Ground-state positivity for the XY model on a star with four arms

Each site has a spin ½ with Pauli matrices X, Y, Z, and a string is a product of these. Without a trial state, bound ⟨O⟩ from below in every ground state, for
  (a) H = −X₁X₂ − X₁X₃ − X₁X₄ − X₁X₅ + Y₁Y₂ − 2Y₁Y₃ − 2Y₁Y₄ − 2Y₁Y₅
    O = X₁X₃
  (b) H = −X₁X₂ − X₁X₃ − X₁X₄ − X₁X₅ + Y₁Y₂ + Y₁Y₃ + Y₁Y₄ + Y₁Y₅
    O = −Y₁Y₄
  (c) H = −3X₁X₂ − 3X₁X₃ − 3X₁X₄ − 3X₁X₅ − Y₁Y₂ − Y₁Y₃ − 2Y₁Y₄ − 2Y₁Y₅
    O = X₁X₃

Lower bounds are rounded down. Percentages come from the rounded numbers as printed.

(a) No operator A can lower a ground state's energy E₀, so ⟨A†[H, A]⟩ = ⟨A†(H − E₀)A⟩ ≥ 0. Write Re for the Hermitian part. Take
  A₁ = 6Y₃ + iX₁Z₃
    [H, A₁] = −12iX₁Z₃ − 2Y₃ + 2Z₁Y₂Z₃ − 4Z₁Z₃Y₄ − 4Z₁Z₃Y₅
    Re(A₁†[H, A₁]) = −24 + 74X₁X₃ − 2Y₁Y₂ + 4Y₁Y₄ + 4Y₁Y₅
Let W = 13Re(A₁†[H, A₁]), and compare it with O term by term:
operator | coefficient in W | in 962·O
X₁X₃ | 13·74 = 962 | 962
Y₁Y₂ | 13·(−2) = −26 | 0
Y₁Y₄ | 13·4 = 52 | 0
Y₁Y₅ | 13·4 = 52 | 0
1 | 13·(−24) = −312 | 0
So 962·O = W + 312 + 26Y₁Y₂ − 52Y₁Y₄ − 52Y₁Y₅. As ⟨W⟩ ≥ 0 and no string's mean exceeds 1 in size, ⟨O⟩ ≥ (312 − 26 − 52 − 52)/962 = 7/37 ≥ 0.1891.

Numerically (uncertified) the least mean is 0.230, of which the bound proves 82%.

(b) Squares have nonnegative means in any state. Take
  A₁ = 3X₄ + iY₁Z₄
    [H, A₁] = 2Z₁X₂Z₄ + 2Z₁X₃Z₄ + 2Z₁Z₄X₅ − 6iY₁Z₄ − 2X₄
    Re(A₁†[H, A₁]) = −12 + 2X₁X₂ + 2X₁X₃ + 2X₁X₅ − 20Y₁Y₄
  A₂ = 2 + 5Y₁Y₄ + 2iZ₁X₂Y₄ + 2iZ₁X₃Y₄ + iZ₁Y₄X₅
    A₂†A₂ = 38 + 20Y₁Y₄ − 20X₁X₂ − 20X₁X₃ − 10X₁X₅ + 8X₂X₃ + 4X₂X₅ + 4X₃X₅
Let W = 10Re(A₁†[H, A₁]) + A₂†A₂:
operator | in W | in 180·O
Y₁Y₄ | 10·(−20) + 20 = −180 | −180
X₁X₂ | 10·2 − 20 = 0 | 0
X₁X₃ | 10·2 − 20 = 0 | 0
X₁X₅ | 10·2 − 10 = 10 | 0
X₂X₃ | 8 | 0
X₂X₅ | 4 | 0
X₃X₅ | 4 | 0
1 | 10·(−12) + 38 = −82 | 0
So 180·O = W + 82 − 10X₁X₅ − 8X₂X₃ − 4X₂X₅ − 4X₃X₅. Thus ⟨O⟩ ≥ (82 − 10 − 8 − 4 − 4)/180 = 14/45 ≥ 0.3111.

Numerically the least mean is 0.612, of which the bound proves 51%.

(c) Take
  A₁ = 2Y₃ + iX₁Z₃
    [H, A₁] = −12iX₁Z₃ − 6Y₃ − 2Z₁Y₂Z₃ − 4Z₁Z₃Y₄ − 4Z₁Z₃Y₅
    Re(A₁†[H, A₁]) = −24 + 30X₁X₃ + 2Y₁Y₂ + 4Y₁Y₄ + 4Y₁Y₅
  A₂ = 6 − 3X₁X₃ − Y₁Y₂ − 2Y₁Y₄ − 2Y₁Y₅
    A₂² = 54 − 36X₁X₃ − 12Y₁Y₂ − 24Y₁Y₄ − 24Y₁Y₅ + 4Y₂Y₄ + 4Y₂Y₅ + 8Y₄Y₅
Let W = 6Re(A₁†[H, A₁]) + A₂²:
operator | in W | in 144·O
X₁X₃ | 6·30 − 36 = 144 | 144
Y₁Y₂ | 6·2 − 12 = 0 | 0
Y₁Y₄ | 6·4 − 24 = 0 | 0
Y₁Y₅ | 6·4 − 24 = 0 | 0
Y₂Y₄ | 4 | 0
Y₂Y₅ | 4 | 0
Y₄Y₅ | 8 | 0
1 | 6·(−24) + 54 = −90 | 0
So 144·O = W + 90 − 4Y₂Y₄ − 4Y₂Y₅ − 8Y₄Y₅. Thus ⟨O⟩ ≥ (90 − 4 − 4 − 8)/144 = 37/72 ≥ 0.5138.

Numerically the least mean is 0.940, of which the bound proves 55%.